Bound states of a network with four attractive vertices and four leads

The wires are AB, DF, DH of length 1; AC, BE, CG, FG of length 2; CD, EH of length 3. Half-infinite leads start at C, F, G and H. A continuous ψ has the energy ∫ψ′² + Σαψ(vertex)², with α = −2 at B; α = −1 at A, C and D; α = 0 at F and H; α = 1 at E and G. Count the levels λ = −κ² below the continuum, and bound them.

Bounds on λ and κ are rounded outwards (lower ones down, upper ones up), and for the supersolution κ coth κℓ is rounded down and κ/sinh κℓ up. Percentages and factors come from the printed bounds, and are rounded up.

For given vertex values, named after the vertices, the least energy is approached with ψ linear on the wires and nearly constant on the leads:

A²/2 − B²/2 + C²/3 + 4D²/3 + 11E²/6 + 3F²/2 + 2G² + 4H²/3 − 2AB − AC − BE − 2CD/3 − CG − 2DF − 2DH − 2EH/3 − FG
= (1/2)(A − 2B − C)² − (5/2)(B + 2C/5 + E/5)² + (29/15)(E + 3C/29 − 5H/29)² + (3/2)(F − 2D/3 − G/3)² + (11/6)(G − 3C/11 − 2D/11)² + (73/957)(C − 406D/73 + 33H/73)² − (128/73)(D + 59H/128)² + (209/128)H².

With two negative squares, there are exactly two negative levels.

Cutting every wire at its midpoint lowers all levels, and forcing ψ = 0 at a vertex's neighbours raises the lowest. Either way, each attractive vertex is left at the centre of a star, whose κ solves one equation.

vertex | cut star | pinned star
A | κ[tanh(κ/2) + tanh(κ)] = 1, κ ≤ 0.888 | unbound: Σ1/ℓ = 3/2 ≥ 1
B | κ[tanh(κ/2) + tanh(κ)] = 2, κ ≤ 1.362 | κ[coth(κ) + coth(2κ)] = 2, κ ≥ 0.742
C | κ[1 + 2 tanh(κ) + tanh(3κ/2)] = 1, κ ≤ 0.424 | unbound: Σ1/ℓ = 4/3 ≥ 1
D | κ[2 tanh(κ/2) + tanh(3κ/2)] = 1, κ ≤ 0.693 | unbound: Σ1/ℓ = 7/3 ≥ 1

So −1.86 ≤ λ₁ ≤ −0.550.

For given vertex values, the least energy plus κ²∫ψ² is a quadratic form. Its matrix Q has the diagonal α + κ×(leads) + Σκ coth κℓ and the off-diagonals −κ/sinh κℓ. At κ = 1.1, (κ coth κℓ, κ/sinh κℓ) is (1.374, 0.824) for ℓ = 1; (1.127, 0.247) for ℓ = 2; (1.102, 0.082) for ℓ = 3. Rounded down and applied to (12, 21, 1, 1, 2, 1, 1, 1), Q gives

A: 1.501×12 − 0.824×21 − 0.247×1 = 0.461
B: 0.501×21 − 0.824×12 − 0.247×2 = 0.139
C: 3.456×1 − 0.247×(12 + 1) − 0.082×1 = 0.163
D: 2.850×1 − 0.082×1 − 0.824×(1 + 1) = 1.12
E: 3.229×2 − 0.247×21 − 0.082×1 = 1.189
F: 3.601×1 − 0.824×1 − 0.247×1 = 2.53
G: 4.354×1 − 0.247×(1 + 1) = 3.86
H: 3.576×1 − 0.824×1 − 0.082×2 = 2.588

Such a positive vector with no negative row (a supersolution) makes Q positive semidefinite, so λ₁ ≥ −1.21. In general Q has one negative pivot for each level below −κ². Take the pivots from A to H.

At κ = 1.09 they are 1.49, 0.027, 2.65, 2.83, 0.219, 3.33, 4.21, 3.25, and at 1.089 the negative one is E's −0.17, so −1.1881 ≤ λ₁ ≤ −1.1859.
At κ = 0.242 they are 0.558, −2.20, 0.625, 1.28, 1.97, 1.03, 1.46, 0.0054, and at 0.241 the negative ones are B's −2.2 and H's −0.0048, so −0.05857 ≤ λ₂ ≤ −0.05808.

Against those upper bounds, κ² of the deepest cut stars overstates the binding energies by at most 57% and a factor of 14, and the supersolution, with κ set just above the numerical ground state's, overstates the first by at most 2.1%.